Weighted Anderson clusters for the spin-(1, ½, 1) Heisenberg trimerized chain

Each cell n ∈ ℤ has spins aₙ, bₙ and cₙ of lengths 1, ½ and 1 (ħ = 1), and

H = Σₙ [−aₙ·bₙ − bₙ·cₙ + 0.5 cₙ·aₙ₊₁].

Bound the ground-state energy per cell, e, by sharing each coupling among its copies in a finite cluster, equally and then optimally.

Gaps and percentage ranges come from the printed, rounded bounds, and the ranges are rounded outwards (lower ends down, upper ends up).

If the translates of K add up to H, then e is at least K's lowest level. All bounds are verified and rounded outwards. On the consecutive sites a₁, b₁, c₁, a₂ (written a₁…a₂), equal shares give

K = −a₁·b₁ − b₁·c₁ + (1/2) c₁·a₂.

The sectors of K begin at −1.045 for total spin ½ (4 multiplets), −1.8211 for 3/2 (5), −1.372 for 5/2 (3) and −0.5 for 7/2 (1). So e ≥ −1.822.

On b₁…b₃, equal shares give

K = −(1/2) (a₂·b₂ + a₃·b₃ + b₁·c₁ + b₂·c₂) + (1/4) (c₁·a₂ + c₂·a₃).

The lowest sectors of K begin at −1.784 for total spin ½ (30 multiplets), −1.688 for 3/2 (42), −1.512 for 5/2 (34) and −1.274 for 7/2 (18). So e ≥ −1.784.

The lowest multiplet has ⟨a₂·b₂⟩ = 0.458 and ⟨a₃·b₃⟩ = 0.484; ⟨b₁·c₁⟩ = 0.484 and ⟨b₂·c₂⟩ = 0.458. To first order, moving part of a negative coupling to a copy with a lower mean raises the level. Optimizing and rounding gives

K = −0.75 a₂·b₂ − 0.25 a₃·b₃ − 0.25 b₁·c₁ − 0.75 b₂·c₂ + 0.25 c₁·a₂ + 0.25 c₂·a₃.

The lowest sectors of K begin at −1.777 for total spin ½, −1.692 for 3/2, −1.526 for 5/2 and −1.285 for 7/2. So e ≥ −1.777.

Matrix-product states of bond dimension χ give e ≤ −1.687 (χ = 2), −1.736 (χ = 4), −1.745 (χ = 8) and −1.747 (χ = 16 to 48). For 9 of the 19 clusters tried, picked by their results, the table has the lower bound with equal shares, that level's total spin, and the bound with optimized shares. A gap is the distance to −1.747 as a fraction of |e| ≈ 1.747.

cluster | spins | states | equal shares | total spin | gap | optimized | gap | time
a₁…a₂ | 4 | 54 | −1.822 | 3/2 | 4.3% | −1.822 | 4.3% | 0.01 s
c₁…a₃ | 5 | 162 | −1.801 | ½ | 3.1% | −1.801 | 3.1% | 0.02 s
b₁…a₃ | 6 | 324 | −1.817 | 0 | 4.0% | −1.801 | 3.1% | 0.04 s
b₁…b₃ | 7 | 648 | −1.784 | ½ | 2.1% | −1.777 | 1.7% | 0.04 s
a₁…b₃ | 8 | 1944 | −1.776 | 3/2 | 1.7% | −1.768 | 1.2% | 0.1 s
b₁…c₃ | 8 | 1944 | −1.776 | 3/2 | 1.7% | −1.768 | 1.2% | 0.1 s
c₁…a₄ | 8 | 2916 | −1.794 | 0 | 2.7% | −1.779 | 1.8% | 0.2 s
b₁…a₄ | 9 | 5832 | −1.782 | ½ | 2.0% | −1.766 | 1.1% | 0.3 s
a₁…a₄ | 10 | 17496 | −1.778 | 3/2 | 1.8% | −1.761 | 0.80% | 1 s

So −1.761 ≤ e ≤ −1.747. The lower bound comes from the row a₁…a₄, whose shares are listed below. The cluster c₁…a₄, which cuts b₁·c₁ on the left and a₄·b₄ on the right, leaves an optimized gap of 0.032, which is 1.5 times the 0.021 of a₁…b₃, which cuts c₀·a₁ on the left and b₃·c₃ on the right. On a₁…b₃ optimizing gains 0.008. With the rest kept equal, reweighting aₙ·bₙ and bₙ·cₙ alone recovers 86% of the unrounded gain; cₙ·aₙ₊₁ alone, 4% (separate gains need not add up).

On a₁…a₄, the rounded shares below, listed from left to right, prove e ≥ −1.761. At the optimum, some state of the lowest level gives all copies of a term one mean. The means are uncertified.

term | copies' means at equal shares | new shares | common mean at the optimum | trial state
aₙ·bₙ | 0.49, 0.46, 0.46 | −0.11, −0.53, −0.36 | 0.460 | 0.456
bₙ·cₙ | 0.47, 0.46, 0.44 | −0.3, −0.52, −0.18 | 0.459 | 0.456
cₙ·aₙ₊₁ | −1.65, −1.68, −1.81 | 0.23, 0.24, 0.03 | −1.683 | −1.672

The classical energy is −1.5, so fluctuations deepen it by 16.4 to 17.4%. Linear spin-wave theory gives −1.7036, above [−1.761, −1.747].

With coupling J on cₙ·aₙ₊₁, the cluster b₁…b₃ has these rounded best shares. The upper bounds use χ ≤ 16.

J | equal-share bound | shares of aₙ·bₙ | bₙ·cₙ | cₙ·aₙ₊₁ | e ≥ | e ≤
0.25 | −1.374 | −0.75, −0.25 | −0.25, −0.75 | 0.125, 0.125 | −1.369 | −1.344
0.75 | −2.212 | −0.75, −0.25 | −0.25, −0.75 | 0.375, 0.375 | −2.206 | −2.175
1 | −2.653 | −0.7, −0.3 | −0.3, −0.7 | 0.5, 0.5 | −2.647 | −2.617
1.5 | −3.558 | −0.6, −0.4 | −0.4, −0.6 | 0.75, 0.75 | −3.555 | −3.527